Masses 1, 1, 4 and 4 with charges 1, 2, 2 and 3 in a 2D trap, at coupling 0.2

In the 2D continuum (ħ = 1), with no exchange symmetry imposed,
H = p₁²/2 + p₂²/2 + p₃²/8 + p₄²/8 + r₁²/2 + r₂² + r₃² + 3r₄²/2 + 0.4/r₁₂ + 0.4/r₁₃ + 0.6/r₁₄ + 0.8/r₂₃ + 1.2/r₂₄ + 1.2/r₃₄.
Bound the lowest energy E.

Final and intermediate bounds are rounded outwards (lower ones down, upper ones up), with their coefficients rounded in the safe direction. Gaps come from the printed bounds.

1. No repulsion. Dropping the positive repulsion leaves independent oscillators, so E ≥ (1 + √2 + √2/2 + √3/2) ≥ 3.987.

2. Tangents. By convexity in r², g/r ≥ 3g/(2d) − gr²/(2d³):
d = 1.6: 0.4/r₁₂ ≥ 0.375 − 0.098r₁₂²/2
d = 1.5: 0.4/r₁₃ ≥ 0.4 − 0.119r₁₃²/2
d = 1.4: 0.6/r₁₄ ≥ 0.6428 − 0.219r₁₄²/2
d = 1.4: 0.8/r₂₃ ≥ 0.8571 − 0.292r₂₃²/2
d = 1.3: 1.2/r₂₄ ≥ 1.3846 − 0.547r₂₄²/2
d = 1.2: 1.2/r₃₄ ≥ 1.5 − 0.695r₃₄²/2
The potential is then at least 5.1595 + Σ Kᵢⱼrᵢ·rⱼ/2, with K = [0.564, 0.098, 0.119, 0.219; 0.098, 1.063, 0.292, 0.547; 0.119, 0.292, 0.894, 0.695; 0.219, 0.547, 0.695, 1.539].

3. A sum of squares. For symmetric B and the mass matrix M, Σ ‖(∇ⱼ + (Br)ⱼ)ψ‖²/(2mⱼ) ≥ 0 says that the kinetic energy plus r·BM⁻¹Br/2 is at least Σ Bᵢᵢ/mᵢ. B = [0.73, 0.05, 0.08, 0.15; 0.05, 1, 0.16, 0.33; 0.08, 0.16, 1.73, 0.63; 0.15, 0.33, 0.63, 2.27] leaves
K − BM⁻¹B = [0.021375, −0.004075, −0.005625, −0.004725; −0.004075, 0.026875, 0.006825, −0.002975; −0.005625, 0.006825, 0.01455, 0.0002; −0.004725, −0.002975, 0.0002, 0.02015],
which is diagonally dominant, hence nonnegative. Dropping it, E ≥ 5.1595 + (0.73 + 1 + 1.73/4 + 2.27/4) ≥ 7.889.

4. A Gaussian trial state. In exp(−r·Cr/20), ⟨pᵢ²⟩ = Cᵢᵢ/10, and each Cartesian component has the covariance 5C⁻¹. A component of rᵢⱼ has the variance σ² = 5(C⁻¹ᵢᵢ + C⁻¹ⱼⱼ − 2C⁻¹ᵢⱼ), and ⟨1/rᵢⱼ⟩ = √(π/2)/σ. Take C = [6, 1, 1, 2; 1, 9, 3, 4; 1, 3, 14, 7; 2, 4, 7, 21], whose leading minors are 6, 53, 685, 11288, with C⁻¹ = [1960, −140, −36, −148; −140, 1421, −199, −191; −36, −199, 997, −291; −148, −191, −291, 685]/11288.
Kinetic energy: 0.05(6 + 9 + 14/4 + 21/4) = 1.1875
Trap: 5(1960 + 2·1421 + 2·997 + 3·685)/11288 ≤ 3.9206
Repulsion: √(1128.8π)·(0.4/√3661 + 0.4/√3029 + 0.6/√2941 + 0.8/√2816 + 1.2/√2488 + 1.2/√2264) ≤ 5.3176
So E ≤ 1.1875 + 3.9206 + 5.3176 ≤ 10.426.

Result: 7.889 ≤ E ≤ 10.426. The gap is 39.4% of the trial energy's rise above step 1, 6.439.

Second case. With no exchange symmetry imposed,
H = p₁²/2 + p₂²/2 + p₃²/8 + p₄²/8 + r₁²/2 + r₂² + r₃² + 3r₄²/2 + 1/r₁₂ + 1/r₁₃ + 1.5/r₁₄ + 2/r₂₃ + 3/r₂₄ + 3/r₃₄.

1. No repulsion. Dropping the positive repulsion leaves independent oscillators, so E ≥ (1 + √2 + √2/2 + √3/2) ≥ 3.98.

2. Tangents. By convexity in r², g/r ≥ 3g/(2d) − gr²/(2d³):
d = 2: 1/r₁₂ ≥ 0.75 − 0.125r₁₂²/2
d = 1.7: 1/r₁₃ ≥ 0.882 − 0.204r₁₃²/2
d = 1.7: 1.5/r₁₄ ≥ 1.323 − 0.306r₁₄²/2
d = 1.7: 2/r₂₃ ≥ 1.764 − 0.408r₂₃²/2
d = 1.7: 3/r₂₄ ≥ 2.647 − 0.611r₂₄²/2
d = 1.6: 3/r₃₄ ≥ 2.812 − 0.733r₃₄²/2
The potential is then at least 10.178 + Σ Kᵢⱼrᵢ·rⱼ/2, with K = [0.365, 0.125, 0.204, 0.306; 0.125, 0.856, 0.408, 0.611; 0.204, 0.408, 0.655, 0.733; 0.306, 0.611, 0.733, 1.35].

3. A sum of squares. B = [0.57, 0.06, 0.16, 0.24; 0.06, 0.88, 0.27, 0.4; 0.16, 0.27, 1.28, 0.72; 0.24, 0.4, 0.72, 1.99] leaves
K − BM⁻¹B = [0.0157, 0.0032, 0.0022, −0.003; 0.0032, 0.019775, 0.0024, −0.003; 0.0022, 0.0024, 0.0173, −0.002; −0.003, −0.003, −0.002, 0.012775],
which is diagonally dominant, hence nonnegative. Dropping it, E ≥ 10.178 + (0.57 + 0.88 + 1.28/4 + 1.99/4) ≥ 12.44.

4. A Gaussian trial state. Take C = [5, 1, 2, 3; 1, 7, 3, 5; 2, 3, 11, 8; 3, 5, 8, 17], whose leading minors are 5, 34, 313, 2976, with C⁻¹ = [673, −8, −54, −91; −8, 544, −48, −136; −54, −48, 420, −174; −91, −136, −174, 313]/2976.
Kinetic energy: 0.05(5 + 7 + 11/4 + 17/4) = 0.95
Trap: 5(673 + 2·544 + 2·420 + 3·313)/2976 ≤ 5.948
Repulsion: √(297.6π)·(1/√1233 + 1/√1201 + 1.5/√1168 + 2/√1060 + 3/√1129 + 3/√1081) ≤ 10.494
So E ≤ 0.95 + 5.948 + 10.494 ≤ 17.40.

Result: 12.44 ≤ E ≤ 17.40. The gap is 37.0% of the trial energy's rise above step 1, 13.42.